Bounds on the magnetization curve of the mixed-spin (1, 1/2) Heisenberg antiferromagnet on the pendant-spin fluorite net, J = (1, 1/2, 3/4)

Spins 1 (A, B and C sites) and 1/2 (D sites) sit on the infinite fluorite net with one extra site hanging from every site. Its 3D cell has six sites (A, B1, B2, C, D1, D2), and B1(−1,0,0) is B1 shifted by (−1,0,0) cells. Each cell's eleven bonds form three symmetry classes:
class 1, J₁ = 1: A–B1, A–B1(−1,0,0), A–B1(0,−1,0), A–B1(0,0,1), A–B2, A–B2(1,0,0), A–B2(0,1,0), A–B2(0,0,−1) (making a connected net)
class 2, J₂ = 1/2: A–C (to the pendant sites, making dimers)
class 3, J₃ = 3/4: B1–D2, B2–D1 (to the pendant sites, making dimers)
H = Σ J Sᵢ·Sⱼ − h Σ Sᶻᵢ counts each bond once, with ħ = 1. Bound the ground-state energy per site e at every h ≥ 0, and the field h* at which all spins become polarized.

Decimal bounds and ranges are rounded outwards (lower ends down, upper ends up). Gaps and the trial energy's size come from the rounded bounds.

Let c₁, c₂, c₃ be the mean of ⟨S·S⟩ over each class, and m that of ⟨Sᶻ⟩, which by site letter is m = (1/6)m(A) + (1/3)m(B) + (1/6)m(C) + (1/3)m(D). Then e = (4/3)c₁ + (1/12)c₂ + (1/4)c₃ − hm. A piece with total spin T has Tᶻ ≤ T, so any rising line under its levels, plotted against T, is an operator inequality in Tᶻ. Averaged over the piece's symmetry copies, it holds for these means in any state. S₁, S₂, … are a piece's spins as listed, and a sum of spins shares its letter with its quantum number.

The bond A–B1 has levels −2, −1, 1 at T = 0, 1, 2, so c₁ ≥ max[−2, m(A) + m(B) − 2, 2m(A) + 2m(B) − 3].
The bond A–C likewise gives c₂ ≥ max[−2, m(A) + m(C) − 2, 2m(A) + 2m(C) − 3].
The bond D2–B1 has levels −1, 1/2 at T = 1/2, 3/2, so c₃ ≥ max[−1, (3/2)m(B) + (3/2)m(D) − 7/4].
(a) On the eight-arm star {A, B1, B2, B1(−1,0,0), B1(0,−1,0), B1(0,0,1), B2(1,0,0), B2(0,1,0), B2(0,0,−1)}, K = S₂+…+S₉ and T = S₁+K give S₁·K = (1/2)T(T+1) − (1/2)K(K+1) − 1. Its lowest level for each T is −2, −3, −4, −5, −6, −7, −8, −9, −1, 8 at T = 0, 1, 2, 3, 4, 5, 6, 7, 8, 9, and Tᶻ averages to m(A) + 8m(B). So
  8c₁ ≥ max[−9, 8m(A) + 64m(B) − 65, 9m(A) + 72m(B) − 73].
(b) On the square {A, A(1,0,0), B1, B2(1,0,0)} (opposite corners first), K = S₁+S₂, L = S₃+S₄ and T = K+L give K·L = (1/2)T(T+1) − (1/2)L(L+1) − (1/2)K(K+1). Its lowest level for each T is −6, −5, −3, 0, 4 at T = 0, 1, 2, 3, 4, and Tᶻ averages to 2m(A) + 2m(B). So
  4c₁ ≥ max[−6, 2m(A) + 2m(B) − 6, 4m(A) + 4m(B) − 7, 6m(A) + 6m(B) − 9, 8m(A) + 8m(B) − 12].
(c) On the four-arm star {A, B1, B2, C, B1(−1,0,0)}, K = S₂+S₃+S₄+S₅ and T = S₁+K give S₁·K = (1/2)T(T+1) − (1/2)K(K+1) − 1. Its lowest level for each T is −2, −3, −4, −5, −1, 4 at T = 0, 1, 2, 3, 4, 5, and Tᶻ averages to m(A) + 3m(B) + m(C). So
  3c₁ + c₂ ≥ max[−5, 4m(A) + 12m(B) + 4m(C) − 17, 5m(A) + 15m(B) + 5m(C) − 21].

Minimizing e under these, with c₁ ≤ 1, c₂ ≤ 1, c₃ ≤ 1/2, |m(A)| ≤ 1, |m(B)| ≤ 1, |m(C)| ≤ 1 and |m(D)| ≤ 1/2, gives a broken line:
h | optimal c₁, c₂, c₃ | optimal m(A), m(B), m(C), m(D) | e ≥
0 to 1/2 | −9/8, −13/8, −1 | 5/8, 0, −1/4, 1/2 | −181/96 − (11/48)h
1/2 to 1 | −9/8, −1, −1 | 5/8, 0, 3/8, 1/2 | −11/6 − (1/3)h
1 to 5/4 | −9/8, 1/4, −1 | 5/8, 0, 1, 1/2 | −83/48 − (7/16)h
5/4 to 7/4 | −9/8, −1, −1/16 | 0, 5/8, 1, 1/2 | −307/192 − (13/24)h
7/4 to 25/4 | −9/8, −9/8, 1/8 | −1/8, 3/4, 1, 1/2 | −25/16 − (9/16)h
25/4 to 17/2 | −9/8, 9/56, 41/112 | −2/7, 51/56, 1, 1/2 | −625/448 − (33/56)h
17/2 to 683/60 | −3/4, 15/28, 41/112 | 5/56, 51/56, 1, 1/2 | −387/448 − (73/112)h
683/60 to 143/12 | −33/64, 35/64, 49/128 | 15/64, 59/64, 1, 1/2 | −839/1536 − (87/128)h
143/12 to 529/44 | −1/8, 145/168, 23/56 | 10/21, 79/84, 1, 1/2 | 1/126 − (61/84)h
529/44 to 587/40 | 0, 17/18, 5/12 | 5/9, 17/18, 1, 1/2 | 79/432 − (20/27)h
above 587/40 | 1, 1, 1/2 | 1, 1, 1, 1/2 | 37/24 − (5/6)h
As e is concave in h, and its slope is at least −5/6, only the corners need proof, each by a positive combination of the inequalities. For example:
  h = 0: e = (1/4)c₃ + (13/12)c₁ + (1/12)(3c₁ + c₂) ≥ −1/4 − 39/32 − 5/12 = −181/96
  h = 25/4: e = (17/24)(−m(C)) + (41/24)(−m(D)) + (1/8)(2c₃ − 3m(B) − 3m(D)) + (3/8)c₁ + (17/24)(c₁ − m(A) − m(B)) + (1/12)(3c₁ + c₂ − 4m(A) − 12m(B) − 4m(C)) ≥ −17/24 − 41/48 − 7/16 − 27/64 − 119/96 − 17/12 = −325/64
  h = 587/40: e = (487/240)(−m(C)) + (271/60)(−m(D)) + (389/420)(c₁ − 2m(A) − 2m(B)) + (1/8)(2c₃ − 3m(B) − 3m(D)) + (11/560)(8c₁ − 9m(A) − 72m(B)) + (1/12)(3c₁ + c₂ − 5m(A) − 15m(B) − 5m(C)) ≥ −487/240 − 271/120 − 389/140 − 7/16 − 803/560 − 7/4 = −171/16

Trial states give upper bounds. In the cone state the spins have azimuth 0° at A, 180° at B1, 180° at B2, 180° at C, 0° at D1, 0° at D2 in every cell, and one polar angle θ. So e ≤ −(37/24) sin²θ + (37/24) cos²θ − (5/6)h cos θ, which is least at cos θ = (5/37)h, up to 1.
State 1 has A, D1 and D2 down and the rest up: c₁ = −1, c₂ = −1, c₃ = −1/2 and m = 1/6, so e ≤ −37/24 − (1/6)h.
State 2 has A down and the rest up: c₁ = −1, c₂ = −1, c₃ = 1/2 and m = 1/2, so e ≤ −31/24 − (1/2)h.
State 3 has all spins up: c₁ = 1, c₂ = 1, c₃ = 1/2 and m = 5/6, so e ≤ 37/24 − (5/6)h.

The pieces are added one at a time below. Gaps are relative to 1.541, the size of the trial energy at h = 0. The last column is what the inequalities allow once e is at most the trial energy, before that is rounded.
h | e ≥ from bonds | with (a) | with (b) | with (c) | e ≤ | gap | m over its saturated value
0 | −3.084 | −1.917 | −1.917 | −1.886 | −1.541 (state 1) | 22% | ≤ 0.68
2.5 | −3.959 | −3.068 | −2.989 | −2.969 | −2.541 (state 2) | 28% | 0.32 to 0.78
5 | −5.209 | −4.631 | −4.463 | −4.375 | −3.791 (state 2) | 38% | 0.48 to 0.85
7.5 | −6.459 | −6.193 | −5.936 | −5.815 | −5.041 (state 2) | 50% | 0.53 to 0.95
10 | −7.959 | −7.777 | −7.495 | −7.382 | −6.791 (state 3) | 38% | 0.61 to 1.00
12.5 | −9.625 | −9.391 | −9.146 | −9.077 | −8.875 (state 3) | 13% | 0.74 to 1.00

Above h = 587/40 the lower bound equals the polarized state's energy, so h* ≤ 587/40. The cone is lower than that state up to h = 37/5. Small tilts εu, with u = 2, −1, −1, 0, 0, 0 on A, B1, B2, C, D1, D2, do better. As Σ(uᵢ − uⱼ)² is 72, 4 and 2 by class, they change a cell's energy by ε²/2 times hΣSᵢuᵢ² − ΣJSᵢSⱼ(uᵢ − uⱼ)² = 6h − 299/4, which is negative for h < 299/24. So 12.458 ≤ h* ≤ 14.675.